Densest packings on the pyrochlore lattice that avoid given separations

The infinite pyrochlore lattice has sites (0,0,0), (1,1,0), (1,0,1), (0,1,1), repeated with periods (2,2,0), (2,0,2) and (0,2,2), with metric R² = x² + y² + z². Each site has an occupation n = 0 or 1. Pairs fall into symmetry classes, and no two particles may form a pair of an excluded class.

class | R² | example | pairs per site
3′ | 8 | (0,0,0) to (2,2,0), a site at its midpoint | 3
5 | 14 | (0,0,0) to (3,2,1) | 12
6 | 16 | (0,0,0) to (4,0,0) | 3
7 | 18 | (0,0,0) to (4,1,1) | 6

Bound the greatest density θ of this hard-core gas, over all configurations, when the excluded classes are {3′}, {3′, 5}, {3′, 5, 6} or {3′, 5, 6, 7}.

An inequality that holds in every state of a small cluster can be averaged over all the cluster's symmetry images. That makes it a linear constraint on θ = ⟨n⟩ in any configuration, periodic or not. Below, a, b, c, … are the values on a cluster's sites, in order, and brackets give the classes of their pairs.

Excluding {3′}.
On the pair a (0,0,0), b (2,2,0) [excluded], ⟨(1−a)(1−b)⟩ = 1 − 2θ ≥ 0. Hence θ ≤ 1/2.
With particles only at (0,0,0), (−2,2,0), (3,3,0), (1,0,1), (0,1,1), (3,2,1), (2,3,1), (0,−2,2), (1,−1,2), (−2,0,2), (−1,1,2), (0,−1,3), (−1,0,3), (2,1,3), (1,2,3), (1,1,4), with periods (4,4,0), (4,0,4), (0,4,4) (32-site cell, space group F-43m), θ = 1/2 is attained.

Excluding {3′, 5}.
On the equilateral triangle a (3,1,−2), b (0,0,0), c (2,3,1) [all pairs excluded], only one particle fits, so 1 − 3θ ≥ 0. Hence θ ≤ 1/3.
On a (2,−2,0), b (0,0,0), c (3,3,0), d (0,1,1), e (2,0,2), f (3,1,2), g (2,1,3), k (0,3,3), add these lines, whose means follow the arrows:
  −(c + e + f + k) → −4θ
  ef − bd → 0, in a further class 1, with R² = 2
  ck − ag → 0, in a further class 7′, with R² = 18
Over 33 allowed states the least sum is −1, so 1 − 4θ ≥ 0. Hence θ ≤ 1/4.
With particles only at (0,0,0), (3,3,0), (3,0,3), (0,3,3), with periods (4,0,0), (0,4,0), (0,0,4) (16-site cell, space group P-43m), θ = 1/4 is attained.

Excluding {3′, 5, 6}.
On a cluster of 20 sites, optimized weights (not listed), checked on all 1,552 allowed states, give 17 − 74θ ≥ 0. Hence θ ≤ 17/74.
With particles only at (−1,0,−1), (−2,1,−1), (−1,−1,0), (0,0,0), (5,1,0), (−2,2,0), (−2,−1,1), (5,0,1), (0,1,1), (−1,2,1), (−2,0,2), (−1,1,2), with periods (4,4,4), (4,−4,4), (−4,4,4) (64-site cell, space group I-43m), θ = 3/16, which is 25/592 short.

Excluding {3′, 5, 6, 7}.
On a cluster of 25 sites, optimized weights (not listed), checked on all 5,917 allowed states, give 7 − 37θ ≥ 0. Hence θ ≤ 7/37.
With the same packing, θ = 3/16, which is 1/592 short.

excluded classes | sites in the largest cluster that the bound uses | upper bound | packing's density | gap relative to that density
{3′} | 2 | 1/2 | 1/2 | 0
{3′, 5} | 8 | 1/4 | 1/4 | 0
{3′, 5, 6} | 20 | 17/74 | 3/16 | 23%
{3′, 5, 6, 7} | 25 | 7/37 | 3/16 | 0.90%